Two qubits with antisymmetric exchange, and one mode with rotating-wave coupling

With Pauli matrices X, Y, Z and an untruncated oscillator a, in units of a's quantum,
H = 0.5(Z₁ + Z₂) − 0.25(X₁Z₂ − Z₁X₂) + a†a + [(X₁ + X₂ − i(Y₁ + Y₂))a† + h.c.].
Bound the ground energy E from below, by sums of squares and by constraints on the ground state's moments.

Bounds are rounded outwards (lower ones down, upper ones up). Gaps and percentages come from the printed numbers, unless stated otherwise.

H is real. A Ritz state with up to 8 quanta gives E ≤ −4.49281, which is S ≈ 3.37 below the uncoupled level at −1.118. Dropping the square A†A with A = X₁ + X₂ − i(Y₁ + Y₂) + a leaves −4 − 1.5(Z₁ + Z₂) − 2(X₁X₂ + Y₁Y₂) − 0.25(X₁Z₂ − Z₁X₂), so E ≥ −8.0000, a gap of 1.0 S.

Any other squares A†A may be dropped too, if what remains acts on the qubits alone. Letting A combine a, a† and qubit operators of the same symmetry gives −5.8394, closing 62% of that gap. Further terms in A, the best pair first, with the runners-up in brackets:
Z₁a and Z₁a†: −4.5988, 97% closed (in their place, the pair with Z₂a would reach about −4.5988 and that with Z₁Z₂a −5.8298).
Z₂a and Z₂a†: −4.5143, 99% closed (in their place, the pair with Z₁Z₂a would reach about −4.5143 and that with X₁X₂a −4.5727).

Pruned and rounded, such a certificate is H = R + Σ Qᵢⱼvᵢ†vⱼ, with Q positive semidefinite and given by its lower triangle:
v = (X₁, iY₁, X₂, iY₂, a, a†, Z₁a, Z₁a†, Z₂a, Z₂a†),
Q = [1.187; −0.119, 0.768; 0.092, −0.109, 1.187; −0.109, 0.096, −0.119, 0.768; 0.357, −0.261, 0.357, −0.261, 0.297; 0.274, 0.169, 0.274, 0.169, 0.048, 0.235; −0.295, 0.199, −0.009, 0.01, −0.122, −0.024, 0.116; 0.275, 0.17, 0.009, 0.01, 0.024, 0.122, −0.024, 0.118; −0.009, 0.01, −0.295, 0.199, −0.122, −0.024, −0.012, 0, 0.116; 0.009, 0.01, 0.275, 0.17, 0.024, 0.122, 0, 0.012, −0.024, 0.118].
Expanding reproduces H's terms with oscillators, for example:
X₁a: 0.357 + 0.274 + 0.199 + 0.17 = 1
iY₁a: 0.295 + 0.275 + 0.261 + 0.169 = 1
X₂a: 0.357 + 0.274 + 0.199 + 0.17 = 1
iY₂a: 0.295 + 0.275 + 0.261 + 0.169 = 1
a†a: 0.297 + 0.235 + 0.116 + 0.118 + 0.116 + 0.118 = 1
X₁Z₂a: −0.009 + 0.009 = 0
iY₁Z₂a: −0.01 + 0.01 = 0
Z₁X₂a: −0.009 + 0.009 = 0
iZ₁Y₂a: −0.01 + 0.01 = 0
a²: 0.048 − 0.024 − 0.024 = 0
What remains is R = −4.381 + 0.018(Z₁ + Z₂) − 0.184X₁X₂ − 0.25(X₁Z₂ − Z₁X₂) − 0.192Y₁Y₂ − 0.024Z₁Z₂, whose lowest eigenvalue gives E ≥ −4.734. This short version closes 93% of the first gap.

Allowing every A that is linear in the oscillator is the same as minimizing ⟨H⟩ over moments of degree 2 with all ⟨A†A⟩ ≥ 0, and gives −4.5081. An eigenstate also has ⟨[H, O]⟩ = 0, which that optimum violates. Of the most violated cases, these four gain most, with shares from unrounded bounds:
[H, X₂a] = −1 − Z₂ − X₁X₂ + iY₁X₂ − X₂a + iY₂a − 0.5iX₁Y₂a + 2(Z₂a² − Z₂a†a) has the mean 0.027. Imposed alone, it closes under 1% of what is left.
[H, iY₁a] = −1 − Z₁ − iY₁X₂ − Y₁Y₂ + X₁a − iY₁a + 0.5(X₁X₂a + Z₁Z₂a) − 2(Z₁a² + Z₁a†a) has the mean −0.027. Imposed alone, it closes under 1% of what is left.
[H, iY₂a] = −1 − Z₂ − iX₁Y₂ − Y₁Y₂ + X₂a − iY₂a − 0.5(X₁X₂a + Z₁Z₂a) − 2(Z₂a² + Z₂a†a) has the mean −0.027. Imposed alone, it closes under 1% of what is left.
[H, X₁a] = −1 − Z₁ − X₁X₂ + iX₁Y₂ − X₁a + iY₁a + 0.5iY₁X₂a + 2(Z₁a² − Z₁a†a) has the mean 0.027. Imposed alone, it closes under 1% of what is left.
A ground state has ⟨O†[H, O]⟩ ≥ 0 as well, since O cannot lower its energy. One case limits the fourth moment:
O = a²: ⟨2(X₁a†²a + X₂a†²a) − 2i(Y₁a†²a + Y₂a†²a) + 2a†²a²⟩ ≤ 0.

In the table O runs over the products whose commutator fits the degree, and ⟨Oᵢ†[H, Oⱼ]⟩ is a positive matrix.
constraints | moments | lower bound | gap/S | time
degree 2: squares | 51 | −4.5081 | 0.0045 | 20 ms
and [H, O] | 51 | −4.5081 | 0.0045 | 30 ms
and O†[H, O] | 51 | −4.5081 | 0.0045 | 50 ms
degree 4: squares alone | 125 | −4.5081 | 0.0045 | 50 ms
and O†[H, O] for O = a² | 125 | −4.5081 | 0.0045 | 60 ms
and [H, O] | 125 | −4.5080 | 0.0045 | 70 ms
and O†[H, O] | 125 | −4.5080 | 0.0045 | 0.3 s
Squares of degree 4 alone gain nothing, as their quartic terms cannot cancel. The solver's residuals are bounded with the ground state's ‖aᵏψ‖ ≤ 4ᵏ, which follows from taking those powers for O. Maximizing ⟨H⟩ under the last row's constraints gives E ≤ −4.452 with no trial state.

With ⟨H⟩ held below the Ritz bound, the sixth row encloses these moments of the equal mixture of ground states:
moment | first row's optimum (uncertified) | proved
⟨Z₁⟩ | −0.062 | [−0.10, −0.02]
⟨Z₂⟩ | −0.062 | [−0.10, −0.02]
⟨X₁Z₂⟩ | 0.033 | [−0.01, 0.07]
⟨Z₁X₂⟩ | −0.033 | [−0.07, 0.01]
⟨X₁a⟩ | −1.060 | [−1.37, −0.70]
⟨iY₁a⟩ | −0.936 | [−1.29, −0.62]
⟨X₂a⟩ | −1.060 | [−1.37, −0.70]
⟨iY₂a⟩ | −0.936 | [−1.29, −0.62]
⟨a²⟩ | 0.248 | [−1.16, 1.45]